12 repelling beads joined by 18 springs into a Möbius ladder with 6 rungs

Classical beads a to l move in three dimensions. Each of the springs ab, ag, ai, bc, bl, cd, ci, de, dl, ef, ek, fg, fj, gh, hi, hj, jk, kl has the energy r²/2, and each of the 66 pairs of beads adds 1/r, r being their distance. Springs can cross. Enclose the lowest energy E₀.

Bounds are rounded outwards (lower ones down, upper ones up), the best c down, and energies in other dimensions up. Unless stated otherwise, gaps come from the printed bounds.

For any w > 0, 1/r ≥ m(w) − wr²/2 with m = (3/2)w^(1/3), and equality at w = 1/r³. Giving each pair a weight w leaves Σ m(w) plus a quadratic form in the positions, with the matrix Ω = L − L(w), where L is the springs' graph Laplacian and L(w) that of the weights. So Ω ⪰ 0 proves E₀ ≥ Σ m(w).

Equal weights. The degrees are 3, 3, 3, 3, 3, 3, 3, 3, 3, 3, 3, 3, and det(λ − L) = λ(λ − 1)²(λ − 3)²(λ − 4)³(λ² − 8λ + 13)². Its lowest nonzero root, 1, must cover the eigenvalue 12w of L(w), so w = 0.08333 (rounded down) and E₀ ≥ 43.24.

Paths. There are 18, 24, 24 pairs at graph distances D = 1, 2, 3. Try w = c/D³. By Cauchy–Schwarz a pair's r² is at most D times the sum of r² along a shortest path, so it loads each spring there by c/D², shared equally among such paths. The loads, divided by c, are
ab ag bl cd ci de ef fg hi hj jk kl: 1 + 3/4 + 5/9 = 2.3056
ai bc dl ek fj gh: 1 + 2/4 + 2/9 = 1.7222
Loads up to 1 keep Ω ⪰ 0, so c ≈ 0.4337. The unrounded c gives m ≈ 1.1354, 0.5677, 0.3785 and E₀ ≥ 43.14. Testing Ω directly allows c = 0.5684, for 47.21.

Free weights. E is convex in the Gram matrix of the beads, so its minimum in 11 dimensions is easy to find, and its unrounded distances give the best w, here rounded down.
pairs | D | r | w | m | r in 3D
ab ag bl cd ci de ef fg hi hj jk kl | 1 | 1.449 | 0.328 | 1.0345 | 1.36–1.66
ai bc dl ek fj gh | 1 | 1.169 | 0.625 | 1.2825 | 0.93–1.21
ac ah bd bi cl dk ej el fh fk gi gj | 2 | 1.812 | 0.168 | 0.8277 | 1.52–1.97
af al bg bk ce ch df di eg hk ij jl | 2 | 2.522 | 0.0623 | 0.5946 | 2.29–2.75
ad aj be bh cg ck dj eh fi fl gk il | 3 | 2.654 | 0.0534 | 0.5649 | 2.32–2.92
ae ak bf bj cf cj dg dh ei gl hl ik | 3 | 2.952 | 0.0388 | 0.5078 | 2.63–3.21
Ω has the diagonal 1.074, 1.074, 1.074, 1.074, 1.074, 1.074, 1.074, 1.074, 1.074, 1.074, 1.074, 1.074, and exact elimination finds only the positive pivots 1.07, 0.654, 0.936, 0.628, 0.400, 0.108, 0.007, 0.494, 0.01, 0.01, 0.009. So E₀ ≥ 50.04. Weights of 14 digits (0.01 s) give 50.07, and with the best of 150 descents in 3D,
50.07 ≤ E₀ ≤ 50.70.

Relative to the upper bound, the gap is 15% with equal weights, 15% with paths, 6.9% with the best c and 1.2% with free weights. The relaxed optimum spans 4 dimensions (numerically), with Σx² = 12.0, 12.0, 2.05, 2.05 along its principal axes. The trial has Σx² = 12.7, 12.5, 3.42. Of the gap, from unrounded values, 36.1% is the quadratic form Ω, and the tangents lose 63.9%, led by the rows of ai (20.7%), ac (17.2%) and ab (10.3%). The best energies found in 1D (70.96) and in 2D (52.44) obey the same bound.